The saturation field of the spin-1 Heisenberg comb with single-ion anisotropy

Each cell n ∈ ℤ has spins aₙ and bₙ of length 1 (ħ = 1), and

H = H₀ − h Sᶻ_total, with H₀ = Σₙ [aₙ·aₙ₊₁ + aₙ·bₙ + 2 [(aᶻₙ)² + (bᶻₙ)²]].

Bracket h_sat, the least h at which the polarized state is a ground state.

Bounds are rounded outwards (lower ones down, upper ones up), but values after ≈ are rounded to the nearest.

The polarized state has ⟨H₀⟩ = 2 × 1 + 2 × 2 × 1 = 6 per cell. A magnon (one spin lowered by a step) of momentum k costs an eigenvalue of h + T, where the Hermitian matrix T has

T_aa = −5 + 2 cos k, T_bb = −3, T_ab = 1.

With u = cos k, det(h + T) = h² + 2uh − 8h − 6u + 14. This is (h − 4)(h − 2) at k = 0 and h² − 10h + 20 at k = π. Over all k, the largest root in h occurs at k = π. Below it a magnon lowers the energy, so h_sat ≥ h₁ = 5 + √5 ≈ 7.236068.

For each spin let ν = s − Sᶻ and β = S⁺/√(2s). Then, summing the quadratic form over sites, H = const + β†(h + T)β + V, with

V = Σₙ [ν(aₙ)ν(aₙ₊₁) + ν(aₙ)ν(bₙ) + (h − 1) ν(aₙ)(ν(aₙ) − 1)/2 + (h + 1) ν(bₙ)(ν(bₙ) − 1)/2].

Every part is nonnegative at h₁, so h_sat = h₁ exactly.

For comparison, H is the sum of the translates of

K = a₁·a₂ + a₁·b₁ + (aᶻ₁)² + (aᶻ₂)² + 2 (bᶻ₁)² − h[(1/2) (aᶻ₁ + aᶻ₂) + bᶻ₁],

whose polarized state lies below all its states with 1, 2, 3 and 4 magnons beyond h ≈ 7.562, 5.580, 3.921 and 2.612 respectively (no larger number needs more than the highest of these), so h_sat ≤ 7.562. Adding to K the best terms that cancel between translates gives 7.23607.

With coupling g on (aᶻₙ)² + (bᶻₙ)², and 2, 3 and 4 magnons kept within spans of only 32, 16 and 10 sites, which can understate or hide their binding:

g | h₁ | reached at | from 2 to 4 magnons | best upper bound on b₁…b₃
−2 | 1 + √5 ≈ 3.2361 | k = π | 3.5244 (N = 2) | 3.6532
0.5 | (7 + 2√5)/2 ≈ 5.7361 | k = π | not needed | 5.7361
1 | 4 + √5 ≈ 6.2361 | k = π | not needed | 6.2361
3 | 6 + √5 ≈ 8.2361 | k = π | not needed | 8.2361
4 | 7 + √5 ≈ 9.2361 | k = π | not needed | 9.2361
6 | 9 + √5 ≈ 11.2361 | k = π | not needed | 11.2361